Which occupied and virtual blocks of T1 and T2 matter: three C–H σ bonds of methylmagnesium chloride with its C–H4, C–H5 and C–H6 bonds stretched to 1.65 Å

Methylmagnesium chloride (CH₃ClMg, SMILES C[Mg]Cl), with its C–H4, C–H5 and C–H6 bonds stretched from 1.09 to 1.65 Å. We keep 6 electrons in 6 localized RHF/6-31G orbitals, and freeze the other 32. Filled in the mean field: 1 = σ(C–H6), 2 = σ(C–H4), 3 = σ(C–H5). Empty: 4 = σ*(C–H4), 5 = σ*(C–H5), 6 = σ*(C–H6).

H = Σ h_pq E_pq + ½ Σ (pq|rs)(E_pq E_rs − δ_qr E_ps), where E_pq = a_p†a_q + b_p†b_q, and a and b annihilate up and down electrons. Our bounds are for this finite model, defined by these rounded integrals, with h_pq = h_qp, (pq|rs) = (qp|rs) = (rs|pq) and all others zero. Repulsion integrals under 12 were replaced by their mean field. All energies are in millihartree.
h11 = −2162, h22 = −2156, h33 = −2156, h44 = −1886, h55 = −1886, h66 = −1896, h12 = −73, h13 = −73, h14 = −32, h15 = −32, h16 = −320, h23 = −70, h24 = −331, h25 = −32, h26 = −32, h34 = −32, h35 = −331, h36 = −32, h45 = 6, h46 = 6, h56 = 6
(11|11) = 503, (11|22) = 306, (11|33) = 306, (11|44) = 327, (11|55) = 327, (11|66) = 509, (22|22) = 498, (22|33) = 307, (22|44) = 506, (22|55) = 328, (22|66) = 329, (33|33) = 498, (33|44) = 328, (33|55) = 506, (33|66) = 329, (44|44) = 551, (44|55) = 358, (44|66) = 361, (55|55) = 551, (55|66) = 361, (66|66) = 552
(12|12) = 13, (13|13) = 13, (14|14) = 15, (15|15) = 15, (16|16) = 160, (23|23) = 13, (24|24) = 159, (25|25) = 14, (26|26) = 15, (34|34) = 14, (35|35) = 159, (36|36) = 15, (45|45) = 18, (46|46) = 18, (56|56) = 18
(11|12) = 14, (11|13) = 14, (11|16) = −13, (11|24) = 83, (11|26) = 23, (11|35) = 83, (11|36) = 23, (11|45) = −14, (22|12) = 13, (22|14) = 23, (22|16) = 83, (22|23) = 13, (22|34) = 23, (22|35) = 83, (22|56) = −14, (33|13) = 13, (33|15) = 23, (33|16) = 83, (33|23) = 13, (33|24) = 83, (33|25) = 23, (33|46) = −14, (44|14) = 20, (44|16) = 101, (44|34) = 19, (44|35) = 101, (44|56) = −15, (55|15) = 20, (55|16) = 101, (55|24) = 101, (55|25) = 19, (55|46) = −15, (66|12) = 12, (66|13) = 12, (66|24) = 102, (66|26) = 19, (66|35) = 102, (66|36) = 19, (66|45) = −15
(12|16) = 13, (12|24) = 14, (13|16) = 13, (13|35) = 14, (14|46) = 14, (15|56) = 14, (16|24) = 45, (16|35) = 45, (23|24) = 14, (23|35) = 14, (24|35) = 44, (25|45) = 14, (26|46) = 14, (34|45) = 14, (36|56) = 14

We want the energy E of the lowest singlet to within 0.2, using only some blocks of the three-index conditions. A block takes each factor from one class of the mean field's orbitals: occupied (o), {1,2,3}; virtual (v), {4,5,6}. The variational 2-RDM (two-electron reduced density matrix) lower bound, or bootstrap, is a semidefinite program. Its unknowns are the one- and two-body moments (expectation values), and it minimizes ⟨H⟩ under conditions that the true state meets. The moments that it finds, the minimizer, need not be those of any state. They can be taken real, and averaged over spin rotations. We start with the sum rules ⟨N⟩ = 6, ⟨E_pq N⟩ = 6⟨E_pq⟩ and ⟨S²⟩ = 0, and with ⟨O†O⟩ ≥ 0 for every O that removes two electrons (the P condition), adds two (Q) or moves one (G). At each step we try further conditions, shortlist them, and from that list keep the cheapest that meets the target, or else the cheapest that gains at least three quarters as much as the best. A new block can be a matrix of its own, or share one with other blocks, which adds the entries between them. If it joins the last matrix that we kept, we count only the rise in cost.

For orbital 1, say, α1 = a1†a1, β1 = b1†b1, α1′ = 1 − α1, n1 = E11, m1 = 2 − n1, S1 is its spin, and z1 and d1 project on zero and double occupation. A configuration lists the number of electrons in each orbital. The upper bound comes from a trial state, here the lowest singlet eigenvector, at −7957.286. Its main configurations, with their weights rounded down, are 222000 88.6%, 202200 3.3%, 220020 3.3%, 022002 3.3%, 112101 0.19%, 121011 0.19%. Numbers are computed in floating point unless they are called proved. Proved bounds are rounded outwards. Unproved energies and gains can be off by 1 in their last digit, as we round them so that they add up. Working uses the printed numbers, an expectation value given without working uses the unrounded moments, and a 0 may be a small number rounded.

Step 1. P, Q and G give −7961.716, which leaves a gap of 4.430. We show a few of the moments, rounded, in units of 10⁻⁴. We mostly pick ones that differ a lot from the trial state's, or that a test below depends on.
moment | meaning | trial state | minimizer
m1n6 | holes in σ(C–H6) times electrons in σ*(C–H6) | 1507 | 1617
m2n5 | holes in σ(C–H4) times electrons in σ*(C–H5) | 98 | 266
n4n5 | electrons in σ*(C–H4) times electrons in σ*(C–H5) | 90 | 270
n5n6 | electrons in σ*(C–H5) times electrons in σ*(C–H6) | 90 | 232
E21² | a pair from σ(C–H6) to σ(C–H4) | 61 | 285
E65² | a pair from σ*(C–H5) to σ*(C–H6) | 63 | 292
E41E62 | electrons from σ(C–H6) to σ*(C–H4) and from σ(C–H4) to σ*(C–H6) | 502 | 734
Against the trial state, the minimizer changes the terms of H that move no electrons by +6.99. Among the others, it saves most on moving two electrons from σ(C–H6) and σ(C–H4) to σ*(C–H4) and σ*(C–H6) (−1.97), then two electrons from σ(C–H6) and σ(C–H5) to σ*(C–H5) and σ*(C–H6) (−1.97), then two electrons from σ(C–H4) and σ(C–H5) to σ*(C–H4) and σ*(C–H5) (−1.93).
With K = n4 + n5 + n6 electrons excited, ⟨K(K − 1)⟩/⟨K⟩ would be 1 for double excitations alone. It is 1.17 in the trial state and 1.52 in the minimizer, whose excitations come in larger bunches.

To find the numbered tests, we scan thousands of simple three-index inequalities at the minimizer, and pick a few that it breaks, favouring short ones with a large estimated gain.

Erdahl's T2 condition is ⟨O†O + OO†⟩ ≥ 0 for any sum O of products of a creator followed by two annihilators. The three-body terms cancel.
(1) This tests the amplitude for moving a pair from σ*(C–H5) to σ*(C–H6) with the T2 operators u = E65a3, v = E15a3 and w = E56a3, writing (u,v) for ⟨u†v + vu†⟩.
(u,u) = ⟨n5 − ½ m3n5 + ½ m3n6 − ½ n5n6 − 2 S5·S6⟩ = 855 − ½(1641) + ½(239) − ½(232) − 2(14) = 10
(v,v) = ⟨m3 − ½ m1m3 + ½ m1n5 − ½ m3n5 − 2 S1·S5⟩ = 851 − ½(247) + ½(261) − ½(1641) − 2(−19) = 75.5
(w,w) = ⟨n6 + ½ m3n5 − ½ m3n6 − ½ n5n6 − 2 S5·S6⟩ = 838 + ½(1641) − ½(239) − ½(232) − 2(14) = 1395
(u,v) = ⟨½ E61m3 + E51E65⟩ = ½(−39) + (−40) = −59.5
(u,w) = ⟨E65²⟩ = 292
(v,w) = ⟨E51E56⟩ = −26
For O = 5u + 2v − w, (O,O) = 25(10) + 4(75.5) + 1395 + 20(−59.5) − 10(292) − 4(−26) = −2059, which is impossible. The trial state gives 1757.

T1 is like T2, but for products of three annihilators.
(2) This tests the amplitude for moving a pair from σ(C–H6) to σ(C–H4) with the T1 operators u = a1b1a6, v = a2b2a6 and w = a3b3a6.
(u,u) = ⟨α1β1α6 + α1′β1′α6′⟩ = ⟨½ n6 + z1 − ½ m1n6⟩ = ½(838) + 399 − ½(1617) = 9.5
(v,v) = ⟨α2β2α6 + α2′β2′α6′⟩ = ⟨½ n6 + z2 − ½ m2n6⟩ = ½(838) + 402 − ½(239) = 701.5
(w,w) = ⟨α3β3α6 + α3′β3′α6′⟩ = ⟨½ n6 + z3 − ½ m3n6⟩ = ½(838) + 402 − ½(239) = 701.5
(u,v) = ⟨a2†b2†b1a1⟩ = ⟨½ E21²⟩ = ½(285) = 142.5
(u,w) = ⟨a3†b3†b1a1⟩ = ⟨½ E31²⟩ = ½(285) = 142.5
(v,w) = ⟨a3†b3†b2a2⟩ = ⟨½ E32²⟩ = ½(268) = 134
For O = 8u − v − w, (O,O) = 64(9.5) + 701.5 + 701.5 − 16(142.5) − 16(142.5) + 2(134) = −2281, which is impossible. The trial state gives 775.

A condition's cost is its number of Lagrange multipliers: one for an equation or inequality, and r(r + 1)/2 for each spin block with r rows, which makes 2034 for P, Q and G. Its least eigenvalue is that of its matrix at the current minimizer, in the moments' units, with a row for each distinct product of operators. Its gain is the rise in the bound when we add it and solve again.
condition | cost | least eigenvalue | gain
T1 on ooo | 37 | 8885 | 0.000
T1 on oov | 423 | −81 | 1.363
T1 on ovv | 423 | −72 | 1.461
T1 on vvv | 37 | 8890 | 0.000
T2 on o†oo | 423 | −66 | 0.121
T2 on o†ov | 1863 | −89 | 1.512
T2 on o†vv | 423 | 8887 | 0.000
T2 on v†oo | 423 | 8873 | 0.000
T2 on v†ov | 1863 | −79 | 1.288
T2 on v†vv | 423 | −41 | 0.034
We keep T1 on ovv, and the gap falls to 2.969.

Step 2.
moment | meaning | trial state | minimizer
d6 | σ*(C–H6) doubly occupied | 367 | 384
n4 | electrons in σ*(C–H4) | 797 | 843
n5 | electrons in σ*(C–H5) | 797 | 843
m3n5 | holes in σ(C–H5) times electrons in σ*(C–H5) | 1532 | 1609
E61E42 | electrons from σ(C–H6) to σ*(C–H6) and from σ(C–H4) to σ*(C–H4) | −932 | −1139

(3) This tests the amplitude for moving a pair from σ(C–H6) to σ(C–H5) with the T1 operators u = a3b3a5, v = a1b1a5 and w = a2b2a5.
(u,u) = ⟨α3β3α5 + α3′β3′α5′⟩ = ⟨½ n5 + z3 − ½ m3n5⟩ = ½(843) + 387 − ½(1609) = 4
(v,v) = ⟨α1β1α5 + α1′β1′α5′⟩ = ⟨½ n5 + z1 − ½ m1n5⟩ = ½(843) + 382 − ½(98) = 754.5
(w,w) = ⟨α2β2α5 + α2′β2′α5′⟩ = ⟨½ n5 + z2 − ½ m2n5⟩ = ½(843) + 387 − ½(119) = 749
(u,v) = ⟨a3†b3†b1a1⟩ = ⟨½ E31²⟩ = ½(120) = 60
(u,w) = ⟨a3†b3†b2a2⟩ = ⟨½ E32²⟩ = ½(110) = 55
(v,w) = ⟨a2†b2†b1a1⟩ = ⟨½ E21²⟩ = ½(120) = 60
For O = 14u − v − w, (O,O) = 196(4) + 754.5 + 749 − 28(60) − 28(55) + 2(60) = −812.5, which is impossible. The trial state gives 532.

(4) This tests the amplitude for moving an electron from σ(C–H6) to σ*(C–H6) with the T2 operators u = b6†a1a6, v = b4†a4a6 and w = b5†a5a6.
(u,u) = ⟨α1α6β6′ + α1′α6′β6⟩ = ⟨½ n6 − d6 + ⅔ S1·S6⟩ = ½(823) − 384 + ⅔(−38) ≈ 2.2
(v,v) = ⟨α4β4′α6 + α4′β4α6′⟩ = ⟨½ n4 − d4 + ⅔ S4·S6⟩ = ½(843) − 394 + ⅔(3) = 29.5
(w,w) = ⟨α5β5′α6 + α5′β5α6′⟩ = ⟨½ n5 − d5 + ⅔ S5·S6⟩ = ½(843) − 394 + ⅔(3) = 29.5
(u,v) = ⟨−a4†b6†b4a1⟩ = ⟨−⅙ E61n4 − ⅓ E41E64⟩ = −⅙(−40) − ⅓(−14) ≈ 11.3
(u,w) = ⟨−a5†b6†b5a1⟩ = ⟨−⅙ E61n5 − ⅓ E51E65⟩ = −⅙(−40) − ⅓(−14) ≈ 11.3
(v,w) = ⟨−a4†b5†b4a5⟩ = ⟨⅔ S4·S5⟩ = ⅔(3) = 2
For O = 3u − v − w, (O,O) = 9(2.2) + 29.5 + 29.5 − 6(11.3) − 6(11.3) + 2(2) ≈ −53, which is impossible. The trial state gives 53.

From here on we list a block on its own only if its least eigenvalue is negative, and among the six lowest for single blocks. We try only a few shared matrices: up to five that add a block to the last matrix that we kept and, from step 3, up to two that pair new blocks of the other type, T1 or T2. Where there are more to choose from, we compare their least eigenvalues, and favour low ones. We solve with 12 conditions, and list 6.
condition | cost | least eigenvalue | gain
T1 on oov | 423 | −6.5 | 0.118
T2 on o†ov | 1863 | −9.8 | 0.212
T2 on v†ov | 1863 | −10 | 0.214
T1 on ovv and ooo in one matrix | 262 | −7.6 | 0.233
T1 on ovv and oov in one matrix | 1233 | −31 | 1.088
T1 on ovv and vvv in one matrix | 262 | −1.6 | 0.039
The last addition has cut the gain of T1 on oov from 1.363 to 0.118. We keep T1 on ovv and oov in one matrix, and the gap falls to 1.881.

Step 3.
moment | meaning | trial state | minimizer
m2 | holes in σ(C–H4) | 795 | 825
m3 | holes in σ(C–H5) | 795 | 825
n4 | electrons in σ*(C–H4) | 797 | 827
E41E62 | electrons from σ(C–H6) to σ*(C–H4) and from σ(C–H4) to σ*(C–H6) | 502 | 693
E51E63 | electrons from σ(C–H6) to σ*(C–H5) and from σ(C–H5) to σ*(C–H6) | 502 | 693

We solve with 12 conditions, and list 6.
condition | cost | least eigenvalue | gain
T2 on o†ov | 1863 | −5.0 | 0.070
T2 on v†ov | 1863 | −5.2 | 0.077
T1 on ovv, oov and ooo in one matrix | 487 | −5.9 | 0.316
T1 on ovv, oov and vvv in one matrix | 487 | −4.6 | 0.147
T2 on o†ov and v†oo in one matrix | 3987 | −10 | 0.330
T2 on o†ov and v†ov in one matrix | 7371 | −9.9 | 0.322
We keep T1 on ovv, oov and ooo in one matrix, and the gap falls to 1.565.

Step 4.
moment | meaning | trial state | minimizer
m2 | holes in σ(C–H4) | 795 | 820
m3 | holes in σ(C–H5) | 795 | 820
n6 | electrons in σ*(C–H6) | 781 | 807
E61E42 | electrons from σ(C–H6) to σ*(C–H6) and from σ(C–H4) to σ*(C–H4) | −932 | −1076
E61E53 | electrons from σ(C–H6) to σ*(C–H6) and from σ(C–H5) to σ*(C–H5) | −932 | −1076
Against the trial state, the minimizer changes the terms of H that move no electrons by +3.05. Among the others, it saves most on moving two electrons from σ(C–H6) and σ(C–H4) to σ*(C–H4) and σ*(C–H6) (−1.30), then two electrons from σ(C–H6) and σ(C–H5) to σ*(C–H5) and σ*(C–H6) (−1.30), then two electrons from σ(C–H4) and σ(C–H5) to σ*(C–H4) and σ*(C–H5) (−1.25).

We solve with 10 conditions, and list 5.
condition | cost | least eigenvalue | gain
T2 on o†ov | 1863 | −5.3 | 0.065
T2 on v†ov | 1863 | −6.6 | 0.107
T1 on ovv, oov, ooo and vvv in one matrix | 552 | −2.6 | 0.052
T2 on o†ov and v†ov in one matrix | 7371 | −11 | 0.295
T2 on o†vv and v†ov in one matrix | 3987 | −8.9 | 0.183
The last addition has raised the gain of T2 on v†ov from 0.077 to 0.107. We keep T2 on o†ov and v†ov in one matrix, and the gap falls to 1.270.

Step 5.
moment | meaning | trial state | minimizer
m1m2 | holes in σ(C–H6) times holes in σ(C–H4) | 93 | 46
m1m3 | holes in σ(C–H6) times holes in σ(C–H5) | 93 | 46
n4n6 | electrons in σ*(C–H4) times electrons in σ*(C–H6) | 90 | 43
E61E42 | electrons from σ(C–H6) to σ*(C–H6) and from σ(C–H4) to σ*(C–H4) | −932 | −1030
E61E53 | electrons from σ(C–H6) to σ*(C–H6) and from σ(C–H5) to σ*(C–H5) | −932 | −1030

We solve with 9 conditions, and list 4.
condition | cost | least eigenvalue | gain
T2 on o†ov, v†ov and o†oo in one matrix | 3825 | −1.3 | 0.070
T2 on o†ov, v†ov and o†vv in one matrix | 3825 | −4.0 | 0.182
T2 on o†ov, v†ov and v†oo in one matrix | 3825 | −4.5 | 0.200
T2 on o†ov, v†ov and v†vv in one matrix | 3825 | −1.3 | 0.057
We keep T2 on o†ov, v†ov and v†oo in one matrix, and the gap falls to 1.070.

Step 6.
moment | meaning | trial state | minimizer
m1m2 | holes in σ(C–H6) times holes in σ(C–H4) | 93 | 41
m1m3 | holes in σ(C–H6) times holes in σ(C–H5) | 93 | 41
n4n6 | electrons in σ*(C–H4) times electrons in σ*(C–H6) | 90 | 38
E61E42 | electrons from σ(C–H6) to σ*(C–H6) and from σ(C–H4) to σ*(C–H4) | −932 | −1027
E61E53 | electrons from σ(C–H6) to σ*(C–H6) and from σ(C–H5) to σ*(C–H5) | −932 | −1027

We solve with 7 conditions, and list 3.
condition | cost | least eigenvalue | gain
T2 on o†ov, v†ov, v†oo and o†oo in one matrix | 4635 | −1.4 | 0.064
T2 on o†ov, v†ov, v†oo and o†vv in one matrix | 4635 | −4.1 | 0.100
T2 on o†ov, v†ov, v†oo and v†vv in one matrix | 4635 | −9.2 | 0.455
We keep T2 on o†ov, v†ov, v†oo and v†vv in one matrix, and the gap falls to 0.615.

Step 7.
moment | meaning | trial state | minimizer
m1m2 | holes in σ(C–H6) times holes in σ(C–H4) | 93 | 80
m1m3 | holes in σ(C–H6) times holes in σ(C–H5) | 93 | 80
n4n6 | electrons in σ*(C–H4) times electrons in σ*(C–H6) | 90 | 77
E61E42 | electrons from σ(C–H6) to σ*(C–H6) and from σ(C–H4) to σ*(C–H4) | −932 | −983
E61E53 | electrons from σ(C–H6) to σ*(C–H6) and from σ(C–H5) to σ*(C–H5) | −932 | −983
Against the trial state, the minimizer changes the terms of H that move no electrons by +1.29. Among the others, it saves most on moving two electrons from σ(C–H6) and σ(C–H4) to σ*(C–H4) and σ*(C–H6) (−0.46), then two electrons from σ(C–H6) and σ(C–H5) to σ*(C–H5) and σ*(C–H6) (−0.46), then two electrons from σ(C–H4) and σ(C–H5) to σ*(C–H4) and σ*(C–H5) (−0.41).

We solve with 5 conditions, and list 2.
condition | cost | least eigenvalue | gain
T2 on o†ov, v†ov, v†oo, v†vv and o†oo in one matrix | 5445 | −2.0 | 0.223
T2 on o†ov, v†ov, v†oo, v†vv and o†vv in one matrix | 5445 | −2.1 | 0.126
We keep T2 on o†ov, v†ov, v†oo, v†vv and o†oo in one matrix, and the gap falls to 0.392.

We stop here, at our limit of seven steps.

T2′ extends T2 by letting each of its two squares add its own single annihilators, on any of the same orbitals, to O.
These seven additions cost 23419, and fall short of the target. Leaving out each matrix in turn would lose 0.011 and 1.173. For comparison, P, Q and G would leave 1.513 with all of T1 at a cost of 2695, or 0.221 with all of T2′ at a cost of 30201.

For the conditions that we kept, the Lagrange multipliers write H as a constant plus terms with nonnegative expectation values (a sum-of-squares certificate, too long to print). Rounding them and the trial state, checking in exact arithmetic and rounding the result outwards proves −7957.678 ≤ E ≤ −7957.285.
Evaluating the certificate in the trial state shows where the remaining gap is, rounded so as to add up: 0.003 in P, 0.004 in Q, 0.133 in G, 0.012 in T1 on ovv, oov and ooo in one matrix and 0.240 in T2 on o†ov, v†ov, v†oo, v†vv and o†oo in one matrix.